Driven two-photon Jaynes–Cummings model: bounds on ⟨σz⟩

A doublet (σz = ±1, σ₊ = σ₋† = |↑⟩⟨↓|) couples to an untruncated oscillator a. In units of a's quantum,
H = a†a + 0.25σz + 0.1(a²σ₊ + a†²σ₋) + 0.25(σ₊ + σ₋).
Enclose ⟨σz⟩ in the lowest of the states that H connects to |0,↓⟩ (no quanta).

Bounds are rounded outwards (lower ones down, upper ones up), and pivots are rounded down. Widths come from the printed numbers.

a²σ₊ annihilates |0,↓⟩, and σ₊ and a†²σ₋ alternately generate |0,↓⟩, |0,↑⟩, |2,↓⟩, |2,↑⟩, |4,↓⟩, …. In this chain d(n) = ⟨n|H|n⟩ and β(n) = ⟨n−1|H|n⟩², counting sites from 0.
|2j,↓⟩: d(2j) = 2j − 0.25, β(2j) = 0.01(2j)(2j−1).
|2j,↑⟩: d(2j+1) = 2j + 0.25, β(2j+1) = 0.0625.
Thus d = −0.25, 0.25, 1.75, 2.25, 3.75, 4.25, 5.75, 6.25, … and β = 0, 0.0625, 0.02, 0.0625, 0.12, 0.0625, 0.3, 0.0625, ….

The lowest state is a trial state for H + εσz, whose lowest level therefore obeys E(ε) ≤ E(0) + ε⟨σz⟩. So E(0) is needed from above, and E(±ε) from below. The state ψ = (50, −21, 1) has Σψ² = 2942 and Σdψ² = −625 + 110.25 + 1.75 = −513, and the links subtract 2(1050√0.0625 + 21√0.02) ≥ 530.93, so ⟨H⟩ ≤ (−513 − 530.93)/2942 ≤ −0.3548. Its own value of σz, (−2500 + 441 − 1)/2942 ≈ −0.700, is no bound.

For ε = 0.05, d(2j) = 2j − 0.3 and d(2j+1) = 2j + 0.3. For any weight q > 0, a link can lower the energy by at most qψ(n)² + (β/q)ψ(n−1)², by a completed square. So H ≥ diag R, with R(n) = d(n) − q(n) − β(n+1)/q(n+1) and q(0) = 0. The weights q(2j) = 0.8(2j) and q(2j+1) = 2.5 give
R(2j) = 2j − 0.3 − 0.8(2j) − 0.025 = 0.4j − 0.325,
R(2j+1) = 2j + 0.3 − 2.5 − 0.0125(2j+1) = 1.975j − 2.2125.
Beyond site 3, R(n) ≥ R(4) = 0.475 ≥ x = −0.3918, so there the pivots of H − x, eliminated inwards by p(n) = d(n) − x − β(n+1)/p(n+1), are at least q(n). From q(4) = 3.2, rounding down:
p(3): 2.6918 − 0.12/3.2 → 2.6543
p(2): 2.0918 − 0.0625/2.6543 → 2.0682
p(1): 0.6918 − 0.02/2.0682 → 0.6821
p(0): 0.0918 − 0.0625/0.6821 → 0.0001
All are positive, so E(0.05) ≥ −0.3918.

For ε = −0.05, d(2j) = 2j − 0.2 and d(2j+1) = 2j + 0.2. The same q gives R(2j) = 0.4j − 0.225 and R(2j+1) = 1.975j − 2.3125. Beyond site 3, R(n) ≥ R(4) = 0.575 ≥ x = −0.3221, and from q(4) = 3.2:
p(3): 2.5221 − 0.12/3.2 → 2.4846
p(2): 2.1221 − 0.0625/2.4846 → 2.0969
p(1): 0.5221 − 0.02/2.0969 → 0.5125
p(0): 0.1221 − 0.0625/0.5125 → 0.0001
So E(−0.05) ≥ −0.3221.

Hence ⟨σz⟩ ≥ (−0.3918 + 0.3548)/0.05 = −0.74 and ⟨σz⟩ ≤ (−0.3548 + 0.3221)/0.05 = −0.654. With more digits in the energies:
last site kept | ε | lower | upper | width/range of σz
1 | ±0.1 | −0.78 | 0.34 | 0.56
1 | ±0.01 | −0.90 | −0.50 | 0.20
1 | ±0.001 | −2.56 | 1.17 | 1.9
3 | ±0.1 | −0.77 | −0.61 | 0.080
3 | ±0.01 | −0.708 | −0.692 | 0.0080
3 | ±0.001 | −0.7014 | −0.6994 | 0.0010
5 | ±0.1 | −0.77 | −0.61 | 0.080
5 | ±0.01 | −0.708 | −0.692 | 0.0080
5 | ±0.001 | −0.7012 | −0.6996 | 8.0e-4

The curvature −E″(0) ≈ 1.5 adds about 1.5|ε| to the width at small ε, while errors in the energies are divided by |ε|. From the row with last site 5 and ε = ±0.001, −0.7012 ≤ ⟨σz⟩ ≤ −0.6996.